Is there a complete gap above band 1 of a hexagonal lattice with plane group p3m1?

An atom in the infinite continuum has H = −∇² + V with

V = −[cos x + cos y + cos(x − y)] + 0.6 [sin x − sin y − sin(x − y)] + 0.5 [cos(2x − y) + cos(x − 2y) + cos(x + y)].

The coordinates are the phases bᵢ·r of the cell's reciprocal basis, so ∇² = ∂x² + ∂x∂y + ∂y², with energies in units of ħ²b₁²/2m. Reciprocal vectors G = (h, j) have integer entries, and |G|² = h² + hj + j². Bound Δ = min E₂(k) − max E₁(k), over the whole Brillouin zone of the primitive cell.

Bounds are rounded outwards (lower ones down, upper ones up), and squared distances are rounded up. Percentages and bounds on Δ come from the printed numbers, unless marked “before rounding” or “by slope”.

Term by term V ≥ −(1×3 + 0.6×3 + 0.5×3) = −6.3, and subdividing the cell proves V ≥ v = −1.89. Treated as separate oscillators (uncertified), the wells give no gap above band 1, to the digits shown.

well at (in units of π) | per primitive cell | V | curvatures κ | quanta √(2κ) | lowest level
(0.45, 0.23) | 3 | −1.89 | 0.620, 1.32 | 1.11, 1.62 | −0.53

Symmetry and time reversal leave 1/12 of the zone, a triangle with corners Γ = (0, 0), M = (1/2, 0) and K = (1/3, 1/3), where |k|² ≤ 1/3. Plane waves up to a cutoff give upper bounds. On the rest H(k) ≥ d(G) = (|G| − |k|max)² − 1.89. If every d exceeds 0, subtracting Σ V|G⟩⟨G|V/(d) over them (Schur) gives a lower matrix, whose levels below 0 are lower bounds at every k. Where a coarse search puts the edges, the two matrices give:

G² up to | waves | least d | E₁ at K | E₂ at M
3 | 13 | (√4 − 0.577)² − 1.89 ≈ 0.1 | [−12.800, −0.976] | [−8.789, −0.110]
4 | 19 | (√7 − 0.577)² − 1.89 ≈ 2.4 | [−1.018, −1.004] | [−0.253, −0.229]
13 | 55 | (√16 − 0.577)² − 1.89 ≈ 9.8 | [−1.009906, −1.009898] | [−0.238479, −0.238429]

With 55 waves, the symmetry points and corners show that Δ ≤ −0.238 + 1.01 = 0.772:

k | levels for V = 0 | E₁ | E₂
Γ | 0, 1 (×6) | [−1.034, −1.033] | [−0.108, −0.107]
M | 1/4 (×2) | [−1.013, −1.012] | [−0.239, −0.238]
K | 1/3 (×3) | [−1.010, −1.009] | [−0.238, −0.237]

In between, use that H(k) − |k|² is affine in k. Cut the domain into six cells and freeze the lowest state of each centre. Its energy is at least E₁ and convex in k, so the corners prove E₁ ≤ −0.979, as the worst cell keeps the better bound that the same test gave on a larger cell, from which it was cut:

corners | top Ritz value there | bound kept from a larger cell
Γ, (1/4, 0), (1/6, 1/6) | −1.008, −1.015, −1.006 | –
(1/6, 1/6), (1/3, 1/12), K | −1.003, −1.006, −0.975 | −0.979 on (1/6, 1/6), M, K
(1/4, 0), (1/3, 1/12), (1/6, 1/6) | −1.017, −1.008, −1.014 | –
(1/4, 0), M, (1/3, 1/12) | −1.005, −0.993, −1.013 | –
(1/3, 1/12), (5/12, 1/6), K | −0.997, −1.008, −0.992 | –
(1/3, 1/12), M, (5/12, 1/6) | −1.007, −1.005, −1.004 | –

For E₂, cut the domain afresh, and in each cell add to the lower matrix a large multiple of the projector on the centre's lowest state. That has rank one, so the least eigenvalue μ is still at most E₂. For any point c, μ − |k − c|² is concave in k, so its least value at the corners bounds the whole cell. With rounded entries this gives E₂ ≥ −0.262:

corners | μ there | c | squared distance to c | least difference
Γ, (1/4, 0), (1/6, 1/6) | −0.131, −0.186, −0.204 | (0.16, 0.16) | 0.077, 0.020, 0.001 | −0.208
(1/6, 1/6), (1/3, 1/12), K | −0.207, −0.223, −0.258 | (0.31, 0.29) | 0.054, 0.039, 0.004 | −0.262
(1/4, 0), (1/3, 1/12), (1/6, 1/6) | −0.181, −0.230, −0.193 | (1/3, 1/12) | 0.021, 0, 0.021 | −0.230
(1/4, 0), M, (1/3, 1/12) | −0.196, −0.256, −0.223 | M | 0.063, 0, 0.021 | −0.259
(1/3, 1/12), (5/12, 1/6), K | −0.233, −0.240, −0.247 | (0.33, 0.24) | 0.025, 0.007, 0.010 | −0.258
(1/3, 1/12), M, (5/12, 1/6) | −0.231, −0.241, −0.240 | (0.46, 0.08) | 0.016, 0.005, 0.006 | −0.247

Conversely, E₁ ≥ −1.009906 at K and E₂ ≤ −0.238429 at M, so Δ ≤ 0.771477. The slack is the distance to that, as a share of its size. Now bisect the worst cell repeatedly, each half keeping its parent's bound if that is better. Here the corner values and distances aren't rounded. For comparison, the last column uses only that √(E + 1.89) has slope at most 1 in k, with at least as many cells.

cells | max E₁ ≤ | min E₂ ≥ | Δ ≥ | slack | time | Δ ≥, by slope
1 + 1 | −0.917 | −0.332 | 0.585 | 24% | 5 ms | −0.742
6 + 6 | −0.979 | −0.262 | 0.717 | 7.1% | 45 ms | 0.042
24 + 24 | −1.0073 | −0.2398 | 0.7675 | 0.52% | 0.2 s | 0.450
100 + 100 | −1.009865 | −0.238479 | 0.771386 | 0.012% | 1.0 s | 0.620

So 0.771386 ≤ Δ ≤ 0.771477, and the gap is complete. Before rounding, the cutoff's uncertainty in the two levels behind the upper bound makes up 63% of this interval. Discarding the cells whose bounds rule them out puts the maximum within 0.11 of K and the minimum within 0.22 of M, up to symmetry.

The same proof at other depths gives:

V scaled by | max E₁ | min E₂ | Δ
0.25 | [0.046, 0.047] | [0.279, 0.280] | [0.232, 0.234]
0.5 | [−0.286, −0.285] | [0.181, 0.182] | [0.466, 0.468]
0.75 | [−0.641, −0.639] | [0.002, 0.003] | [0.641, 0.644]
1 | [−1.009906, −1.009865] | [−0.238479, −0.238429] | [0.771386, 0.771477]